Building the Kantorovich potential of three electrons on 8 sites of a triangular lattice

A finite lattice model has three electrons, at most two per site. Along two unit vectors at 60°, the sites are A (1,0), B (2,0), C (1,1), D (2,1), E (1,2), F (2,2), G (0,3), H (1,3):

  A B
   C D
    E F
   G H

The Coulomb pair energy 36/r is rounded to w = 36, 21, 18, 14, 12 at squared distances r² = 1, 3, 4, 7, 9. A pair on one site has w = 50. The mean occupations are ρ = A 0.2, B 0.9, C 0.2, D 0.3, E 0.3, F 0.8, G 0.1, H 0.2. A plan is a mixture of configurations (lists of occupied sites) with these means, and V is the least mean repulsion of any plan. No quantum state with these occupations has less.

The pair energies are
   A  B  C  D  E  F  G  H
A 50 36 36 21 18 14 14 12
B    50 36 36 21 18 14 14
C       50 36 36 21 21 18
D          50 36 36 18 21
E             50 36 36 36
F                50 21 36
G                   50 36
H                      50

Given any potential u on the sites, call a configuration's repulsion minus its sum of u its net energy. If c is the lowest of the 112 net energies, averaging gives V ≥ c + Σ u_i ρ_i. Start from u = 0. The lowest configuration is AFG, so V ≥ c = 14 + 14 + 21 = 49.

If every lowest configuration has at most k electrons in a set S, but ρ(S) > k, raising u on S by δ gains δ(ρ(S) − k), until a fuller configuration ties. Each step scans many sets for an S with a large gain. It lists the configurations that are lowest, then one that ties with them soonest and its present net energy.
1. S = ABCDEF has ρ = 2.7 but gets 2 from AFG. ABF has 3 there, at 68, so δ = 19. Now u = (19, 19, 19, 19, 19, 19, 0, 0), c = 11, V ≥ 62.3.
2. S = BCDE has ρ = 1.7 but gets at most 1 from ABF, AEF, AFG. ABE has 2 there, at 75 − 19 − 19 − 19 = 18, so δ = 7. Now u = (19, 26, 26, 26, 26, 19, 0, 0), c = 4, V ≥ 67.2.
3. S = BDFH has ρ = 2.2 but gets at most 2 from ABE, ABF, ADE, AEF, BCF, BEF. BBF has 3 there, at 86 − 26 − 26 − 19 = 15, so δ = 11. Now u = (19, 37, 26, 37, 26, 30, 0, 11), c = −18, V ≥ 69.4.
4. S = DG has ρ = 0.4 but gets none from ABF, BBF, BCF, BEF. ADF has 1 there, at 71 − 19 − 37 − 30 = −15, so δ = 3. Now u = (19, 37, 26, 40, 26, 30, 3, 11), c = −18, V ≥ 70.6.
5. S = GH has ρ = 0.3 but gets none from ABF, ADF, BBF, BCF, BEF. BDH has 1 there, at 71 − 37 − 40 − 11 = −17, so δ = 1. Now u = (19, 37, 26, 40, 26, 30, 4, 12), c = −18, V ≥ 70.9.

The lowest configurations can now be mixed into ρ, and such a plan attains the bound:
probability | configuration | repulsion | sum of u
0.3 | BEF | 21 + 18 + 36 = 75 | 93
0.2 | BCF | 36 + 18 + 21 = 75 | 93
0.2 | BDH | 36 + 14 + 21 = 71 | 89
0.1 | ABF | 36 + 14 + 18 = 68 | 86
0.1 | ADF | 21 + 14 + 36 = 71 | 89
0.1 | BFG | 18 + 14 + 21 = 53 | 71
Hence V = 0.3·75 + 0.2·75 + 0.2·71 + 0.1·68 + 0.1·71 + 0.1·53 = 70.9, which is 67.51 below the mean field, ½Σ_ij w_ij ρ_i ρ_j = 138.41. Relative to that 67.51, the gap was 32% initially, 13% after step 1, 2.2% after step 3 and 0.44% after step 4.

A state with this density exceeds V by its mean net energy above c. The next configurations are ADH (1 above), BDF (1 above), BDG (5 above), BFF (7 above), BFH (7 above) and ADE (8 above), which ties with two others. So any state with this density, quantum or classical, whose repulsion is at most 71 has at least 90% of its probability on the seven lowest ones.